Rydberg blockade on a 39-site patch of the square lattice, at detuning Δ = 6

39 atoms sit on a square grid of spacing 1 (dots are empty):
  .  .  .  .  1  2  3  4  5  .  .  .  .
  .  .  .  .  6  7  8  9 10  .  .  .  .
  .  .  . 11 12 13 14 15 16 17  .  .  .
 18 19 20 21 22 23 24 25 26 27 28 29 30
  .  .  . 31 32 33 34 35 36 37  .  .  .
  .  .  .  . 38  .  .  . 39  .  .  .  .
A radius of 2.1 blockades 154 pairs. No such pair may be doubly excited. In units of half the Rabi frequency, H = −Σ σˣᵢ − Δk on the allowed configurations, where k counts excited atoms and Δ = 6. Bound the lowest energy E₀.

Bounds, including those on Hψ/ψ, ⟨k⟩ and the cliques' levels, are rounded outwards (lower ones down, upper ones up). Widths come from the printed bounds.

Keeping the blockade only inside the cliques {1,2,3,7}, {4,8,9,10,15}, {5}, {6,11,12,13}, {14,23,24,25,34}, {16,17,27}, {18}, {19,20,21}, {22,31,32,33,38}, {26,35,36,37,39}, {28,29,30} enlarges the space, which can only lower the energy. Each clique is then a superatom whose drive grows as √size, with lowest level −(6 + √(36 + 4×5))/2 > −6.742, −(6 + √(36 + 4×4))/2 > −6.606, −(6 + √(36 + 4×3))/2 > −6.465 and −(6 + √(36 + 4×1))/2 > −6.163, so E₀ ≥ −4×6.742 − 2×6.606 − 3×6.465 − 2×6.163 = −71.901.

Off-diagonal elements are ≤ 0, so E₀ ≥ min Hψ/ψ for any ψ > 0 (Barta). The N(k) configurations with k excitations leave at most F(k) atoms free to be excited. Take ψ = 1.6ᵏ. Then Hψ/ψ (last column) is lowest for an excited set that leaves the most free:
k | N | such a set | F | −k/1.6 − 6k − 1.6F ≥
0 | 1 | {} | 39 | −62.4
1 | 39 | {18} | 36 | −64.23
2 | 587 | {18,30} | 33 | −66.05
3 | 4451 | {18,30,38} | 28 | −64.68
4 | 18,645 | {18,21,30,38} | 24 | −64.9
5 | 44,523 | {1,11,18,30,38} | 19 | −63.53
6 | 60,046 | {18,21,27,30,38,39} | 15 | −63.75
7 | 43,448 | {18,21,27,30,34,38,39} | 12 | −65.58
8 | 15,131 | {1,5,8,11,18,23,30,38} | 7 | −64.2
9 | 2096 | {1,13,18,21,27,30,34,38,39} | 4 | −66.03
10 | 83 | {1,4,13,16,18,21,28,34,38,39} | 0 | −66.25
So this ψ gives E₀ ≥ −66.25. From above, ψ = 14ᵏ weights the rows by N×196ᵏ, mostly k = 9 (11.4%) and k = 10 (88.2%). The unrounded weights give ⟨k⟩ ≥ 9.877, so E₀ ≤ −(6 + 2/14)⟨k⟩ ≤ −60.67.

Now let ψ be any function of k. Barta gives E₀ ≥ −65.79 if every ratio r(k) = ψ(k+1)/ψ(k) has F(k)r(k) ≤ 65.79 − 6k − k/r(k−1). Rounding each down:
  r(0) = 65.79/39 → 1.686
  r(1) = (65.79 − 6 − 1/1.686)/36 → 1.644
  r(2) = (65.79 − 12 − 2/1.644)/33 → 1.593
  r(3) = (65.79 − 18 − 3/1.593)/28 → 1.639
  r(4) = (65.79 − 24 − 4/1.639)/24 → 1.639
  r(5) = (65.79 − 30 − 5/1.639)/19 → 1.723
  r(6) = (65.79 − 36 − 6/1.723)/15 → 1.753
  r(7) = (65.79 − 42 − 7/1.753)/12 → 1.649
  r(8) = (65.79 − 48 − 8/1.649)/7 → 1.848
  r(9) = (65.79 − 54 − 9/1.848)/4 → 1.729
and finally 65.79 − 60 − 10/1.729 ≈ 0.0063 ≥ 0. This is a tridiagonal eigenproblem with squared off-diagonals (k+1)F(k) = 39, 72, 99, 112, 120, 114, 105, 96, 63, 40. Rayleigh's upper bound replaces F(k) by its mean (k+1)N(k+1)/N(k), giving 39, 2²×587/39 ≈ 60.2, 3²×4451/587 ≈ 68.2, 4²×18645/4451 ≈ 67.0, 5²×44523/18645 ≈ 59.7, 6²×60046/44523 ≈ 48.6, 7²×43448/60046 ≈ 35.5, 8²×15131/43448 ≈ 22.3, 9²×2096/15131 ≈ 11.2, 10²×83/2096 ≈ 3.96.

Barta's and Rayleigh's bounds, each optimized separately, with parameters counted after symmetry and widths relative to the 2.41 that driving provably gains below −60:
  ψ(k), from the two tridiagonal eigenvalues (10 parameters, 0.2 s): [−65.7851, −60.6936], 211%
  a factor per excited atom (22 parameters, 6 s): [−64.9444, −62.3152], 109%
  × a function of k (31 parameters, 5 s): [−64.2372, −62.3154], 80%
  × a factor per free atom (51 parameters, 13 s): [−62.7506, −62.3951], 15%
  eigenvector (all 189,050 configurations, 4 s): [−62.4101, −62.4100]

Eigenvectors also give E₀ ≥ −60.0068 at Δ = 5.75 and −64.8204 at 6.25. By concavity in Δ, the ground state's ⟨k⟩ lies between 4(62.41 − 60.0068) = 9.6128 and 4(64.8204 − 62.41) = 9.6416. So a measurement finds one of the 83 maximum independent sets with probability ≥ ⟨k⟩ − 9 ≥ 0.6128 (numerically 0.68).